Weighted clusters for the mixed-field Ising antiferromagnet on a bond-depleted body-centred cubic lattice, J = (0.5, 0.5, 1, 0.6), g = 3.5, h = 1.2

Spins 1/2 with Pauli matrices X, Y, Z sit on an infinite body-centred cubic lattice with 1/4 of its bonds removed. Its 3D cell has four sites (A1, A2, B1, B2), and A2(−1,−1,0) is A2 shifted by (−1,−1,0) cells. Each cell's twelve bonds form four symmetry classes:
class 1, J₁ = 0.5: A1–A2, A1–A2(−1,−1,0) (making chains)
class 2, J₂ = 0.5: A1–B1, A1–B1(−1,−1,0), A2–B2(0,0,1), A2–B2(−1,−1,1) (making chains)
class 3, J₃ = 1: B1–B2, B1–B2(−1,−1,0) (making chains)
class 4, J₄ = 0.6: A1–A1(1,0,0), A1–A1(0,1,0), A2–A2(1,0,0), A2–A2(0,1,0) (making sheets)
H = Σ J ZᵢZⱼ − h Σ Xᵢ − g Σ Zᵢ counts each bond once, with g = 3.5 and h = 1.2. Bound the ground-state energy per site, e.

Bounds are rounded outwards (lower ones down, upper ones up). Gaps and percentages come from the printed numbers.

Let z₁, z₂, z₃, z₄ be the means of ⟨ZZ⟩ over each class, x(A), x(B) those of ⟨X⟩ over each letter's sites and m(A), m(B) those of ⟨Z⟩ over each letter's sites. Then e = 0.25 z₁ + 0.5 z₂ + 0.5 z₃ + 0.6 z₄ − 0.6 x(A) − 0.6 x(B) − 1.75 m(A) − 1.75 m(B). A site's X term anticommutes with its half of its bonds plus its Z term, of norm 5.7 at an A site and 5 at a B site. Their squares add, so e ≥ −(1/2)√(1.2² + 5.7²) − (1/2)√(1.2² + 5²) ≥ −5.4835.

Any state bounds e from above. These repeat a unit along the given cell vectors, perhaps with commuting or disjoint gates on top, so that interval arithmetic can evaluate them on the infinite lattice.
optimized unit | repeated by | e ≤
eight unentangled spins | (1,1,0) (1,−1,0) (0,0,1) | −2.5401
eight spins with 24 commuting gates exp(−iθSᶻSᶻ), one a bond, in local axes | (1,1,0) (1,−1,0) (0,0,1) | −2.5495
one 16-site cluster | (2,0,0) (1,1,−1) (0,2,0) | −2.5465
one 16-site cluster joined by four 4-site gates | (2,0,0) (1,1,−1) (0,2,0) | −2.5490

For Anderson's cluster bound, spread one cell's total couplings, 1 for z₁, 2 for z₂, 2 for z₃, 2.4 for z₄, −2.4 for x(A), −2.4 for x(B), −7 for m(A) and −7 for m(B), over the matching terms in a cluster, to make an operator W. Averaged over its symmetry copies, ⟨W⟩ = 4e in the ground state, so e ≥ λ/4 for its lowest eigenvalue λ. The weights can be tuned, and other terms added with weights that cancel over equivalent places, since neither changes that average. These are four of 25 clusters tried with tuned weights, each the best trade-off of bound and simplicity in its size range, except III, picked as a weaker contrast:
I, B1 with its four neighbours and four further sites: B1, A1, A1(1,1,0), B2, B2(−1,−1,0), A1(1,0,0), A1(0,1,0), A2(1,1,0), A2(−1,−1,0)
II, a square with six of its 18 neighbours: A1, B1, A1(1,1,0), A1(1,0,0), A1(0,1,0), A2, A2(1,0,0), A2(0,−1,0), B2, B2(−1,−1,0)
III, a square with six of its twelve neighbours and one further site: A1, B1, B2(−1,−1,0), B1(−1,−1,0), A2(0,0,−1), A2(−1,−1,−1), A1(0,0,−1), A1(1,0,0), A1(−1,0,0), A1(0,1,0), A1(0,−1,0)
IV, A1 with its eight neighbours and four further sites: A1, A2, A2(−1,−1,0), B2(−1,−1,1), B1, B1(−1,−1,0), A1(1,1,0), A1(−1,−1,0), A1(1,0,0), A1(−1,0,0), A1(0,1,0), A1(0,−1,0), B2(−1,−1,0)

The table has certified lower bounds on e, with the number of free weights in brackets. The gap is from a row's best bound to the best trial state's energy, relative to that energy's magnitude, 2.5495.
cluster | sites | bonds by class | equal weights | tuned weights | added pair terms | added three-site terms | gap | seconds
I | 9 | 2+2+2+4 | −3.3937 | −2.5773 (6) | −2.5766 (11) | none free | 1.1% | 0.4
II | 10 | 4+2+2+6 | −3.0437 | −2.5710 (13) | −2.5690 (56) | not run | 0.76% | 3
III | 11 | 2+4+2+4 | −3.5569 | −2.5854 (9) | −2.5818 (28) | not run | 1.3% | 3
IV | 13 | 4+6+2+8 | −3.2434 | −2.5643 (14) | −2.5625 (57) | not run | 0.51% | 63
On IV, tuned weights close 98% of the gap from −3.2434 and added pair terms 0.26%. The 10 sites of II beat the 11 of III by 0.0128.

Number the sites of I from 1 to 9. Each row's terms share its weight evenly.
for | terms | equal weight | mean in a ground state of that W | tuned weight
z₁ | 2–9, 3–8 | 1 | −0.933 | 1
z₂ | 1–2, 1–3 | 2 | −0.913 | 2
z₃ | 1–4, 1–5 | 2 | 0.812 | 2
z₄ | 2–6, 2–7, 3–6, 3–7 | 2.4 | −0.946 | 2.4
x(A) | 2, 3 | −0.8 | 0.277 | −1.5
x(A) | 6, 7 | −0.8 | 0.172 | −0.7
x(A) | 8, 9 | −0.8 | 0.237 | −0.2
x(B) | 1 | −0.8 | 0.319 | −2.2
x(B) | 4, 5 | −1.6 | 0.504 | −0.2
m(A) | 2, 3 | −7/3 | −0.959 | −4.4
m(A) | 6, 7 | −7/3 | 0.985 | −1.9
m(A) | 8, 9 | −7/3 | 0.971 | −0.7
m(B) | 1 | −7/3 | 0.945 | −5.1
m(B) | 4, 5 | −14/3 | 0.863 | −1.9
Equal weights let m(A) be −0.959 on site 2 but 0.985 on the equivalent site 6. Tuning gives these two terms the weights −2.2 and −0.95, and both means become 0.304 in a mixture of the tuned W's lowest states. With these rounded weights, interval Cholesky factorization proves W ≥ −10.3132, so e ≥ −2.5783. The table's −2.5773 comes from a separate certificate, with the weights tuned to seven decimals.

The best lower bound is the table's entry for IV with added pair terms, whose certificate isn't printed. So −2.5625 ≤ e ≤ −2.5495, which is 0.0094 to 0.0224 below the unentangled state's −2.5401.
uncertified mean | optimum of cluster IV | best trial state | difference × coefficient in e
z₁ | −0.3674 | −0.4657 | −0.0246
z₂ | 0.0484 | 0.0105 | −0.0190
z₃ | 0.3961 | 0.4263 | 0.0151
z₄ | −0.3700 | −0.4668 | −0.0581
x(A) | 0.6247 | 0.5702 | 0.0327
x(B) | 0.6543 | 0.6369 | 0.0104
m(A) | 0.2846 | 0.2414 | 0.0756
m(B) | 0.6888 | 0.6999 | −0.0194
The last column adds up to 0.0127, which differs from cluster IV's gap of 0.0130 owing to rounding.

Retuning cluster II, without added terms, at other values of h gives these bounds, beside some of its uncertified means:
h | e ≥ | x(A) | x(B)
0.45 | −2.1840 | 0.28 | 0.41
0.7 | −2.2861 | 0.42 | 0.52
0.95 | −2.4167 | 0.55 | 0.59
1.45 | −2.7427 | 0.73 | 0.69
1.7 | −2.9262 | 0.78 | 0.73
2.2 | −3.3167 | 0.83 | 0.78
Used as a trial state at another h, the original ground state has energy e + (−0.5 x(A) − 0.5 x(B))(h − 1.2), which can't be below that row's bound. Since e ≤ −2.5495, h = 1.7 gives 0.5 x(A) + 0.5 x(B) ≤ (−2.9262 + 2.5495)/(−0.5) ≤ 0.754 and h = 0.95 gives 0.5 x(A) + 0.5 x(B) ≥ (−2.4167 + 2.5495)/0.25 ≥ 0.531.